Pairing of 8 active electrons in levels of a periodic 4×6 tight-binding lattice: quasi-spin bounds

The model keeps four levels at ε = 0, 1, 2, 3 (in model units), with room for Ω = 1, 2, 2, 6 time-reversed pairs. All 8 electrons are paired (seniority 0). With p_j pairs in level j, and S₊ = Σ S_j₊ creating a pair in any state,
H = 2 p₂ + 4 p₃ + 6 p₄ − G S₊S₋, G = 0.4.
Bound the lowest energy E in this sector.

Bounds are rounded outwards (lower ones down, upper ones up), and the terms that go into them to the safe side. Gaps come from the printed numbers, unless stated otherwise.

The levels are quasi-spins 1/2, 1, 1, 3, with S_j₊S_j₋ = p_j(Ω_j − p_j + 1). The Fermi sea p = (1, 2, 1, 0) gives E ≤ 8 − 0.4·(1·1 + 2·1 + 1·2) = 6. The total quasi-spin is ≤ 11/2, so its Casimir gives S₊S₋ ≤ 4·8 = 32 and E ≥ 8 − 0.4·32 = −4.8. The state φ that attains 32 fills each level to 4/11, and has energy (4/11)·48 − 12.8 ≤ 4.66.

Schur complement. The state φ draws 4 of 11 places without replacement, so its energy variance is (4·7/10)·[256/11 − (48/11)²] ≤ 11.848. Orthogonal to φ the quasi-spin is ≤ 9/2, so S₊S₋ ≤ 3·7 and H ≥ 8 − 0.4·21 = −0.4. With φ's energy rounded down, the lower root of (4.654 − E)(−0.4 − E) = 11.848 gives E ≥ −2.15.

Pair vibrations (RPA). Close the lowest two levels, with three pairs and energy 4. Let b = S_j₋/√Ω_j above and S_j₊/√Ω_j below. Then b†b is at most the number of excitations and [b, b†] ≤ 1, so Bogoliubov's sum of squares for true bosons, if stable, still bounds H from below. Give the bosons the coupling 0.15, and bound the other 0.25 of G by the Casimir. The modes solve
1/z + 2/(z − 2) + 2/(4 − z) + 6/(6 − z) = 1/0.15.
At z = 3.217 the left side is at most 0.311 + 1.644 + 2.555 + 2.156 < 1/0.15, so this chemical potential is stable, and the roots below that are ≤ 0.162 and 2.67. Their shifts from the closed levels give the zero-point energy, and the extra pair counts at the chemical potential, so E ≥ 4 + 3.217 − (0.162 − 0) − (2.67 − 2) − 0.25·32 ≥ −1.62.

Two-level pieces. Write H as a sum of three pieces, each with one step of the spectrum and a share of G, so that E is at least the sum of their minima. With q pairs above level k, a piece is tridiagonal in q, for two quasi-spins that Perron–Frobenius makes maximal.
k | piece | quasi-spins | q | lowest ≥
1 | 2 q − 0.02 S₊S₋ | 1/2, 5 | 3 to 4 | 5.494
2 | 2 q − 0.184 S₊S₋ | 3/2, 4 | 1 to 4 | −1.263
3 | 2 q − 0.196 S₊S₋ | 5/2, 3 | 0 to 4 | −3.208
Piece 1 has diagonal (5.5, 7.44) and off-diagonal −0.02·(√28). Shifted by −5.494, its pivots are 0.00600, 0.079 > 0.
Piece 2 has diagonal (−0.024, 0.688, 2.136, 4.32) and off-diagonal −0.184·(√42, √72, √60). Shifted by 1.263, its pivots are 1.24, 0.803, 0.365, 0.012 > 0.
Piece 3 has diagonal (−1.568, −0.94, 0.472, 2.668, 5.648) and off-diagonal −0.196·(√48, √90, √96, √60). Shifted by 3.208, its pivots are 1.64, 1.14, 0.657, 0.261, 0.019 > 0.
Summing all three, E ≥ 1.02.

Barta. No off-diagonal element of H is positive, so E is at least the least local energy Hψ/ψ of any ψ > 0. With the amplitude Π x_j^p_j on each placement of the 4 pairs, Hψ/ψ = Σ 2ε_j p_j − G[4 + (Σ p_j/x_j)(Σ (Ω_j − p_j) x_j)]. For x = 1, 0.942, 0.513, 0.346, the five lowest of the 17 fillings p and the highest are
(0, 0, 0, 4): 24 − 0.4·(4 + 11.561·4.602) ≥ 1.11
(1, 0, 0, 3): 18 − 0.4·(4 + 9.671·3.948) ≥ 1.12
(1, 0, 2, 1): 14 − 0.4·(4 + 7.789·3.614) ≥ 1.14
(1, 2, 1, 0): 8 − 0.4·(4 + 5.073·2.589) ≥ 1.14
(1, 0, 1, 2): 16 − 0.4·(4 + 8.73·3.781) ≥ 1.19
(0, 2, 0, 2): 16 − 0.4·(4 + 7.904·3.41) ≥ 3.61
So E ≥ 1.11.

The projected BCS state (S₁₊ + 0.66 S₂₊ + 0.39 S₃₊ + 0.24 S₄₊)⁴|0⟩/4! has a squared norm of about 0.365, the t⁴ coefficient of (1 + t) (1 + 0.4356 t)² (1 + 0.1521 t)² (1 + 0.0576 t)⁶. It has ⟨p⟩ ≈ 0.836, 1.35, 0.767, 1.05 and, from unrounded values, Σ 2ε_j⟨p_j⟩ ≤ 12.0493 and ⟨S₊S₋⟩ ≥ 25.4037, so E ≤ 12.0493 − 0.4·25.4037 ≤ 1.888. Barta's least and greatest local energies Hψ/ψ for a converged ψ > 0 (17 components, 20 ms) give 1.876 ≤ E ≤ 1.877, with ⟨p⟩ ≈ 0.835, 1.35, 0.760, 1.05. That upper bound is a gain of 4.123 on the sea, of which this projected state misses 0.27%.

The column G = 0.4 gives the gap from each lower bound above to 1.877, as a share of that gain. The other two use their own gains, and retuned, unrounded bounds.
method | G = 0.1 | G = 0.4 | G = 1.6 | time
Casimir | 1515% | 162% | 25% | <1 ms
Schur | 1596% | 98% | 1.6% | 2 ms
bosons | 41% | 85% | 16% | 0.1 s
two-level pieces | 237% | 21% | 0.89% | 30 ms
Barta | 160% | 19% | 0.70% | 30 ms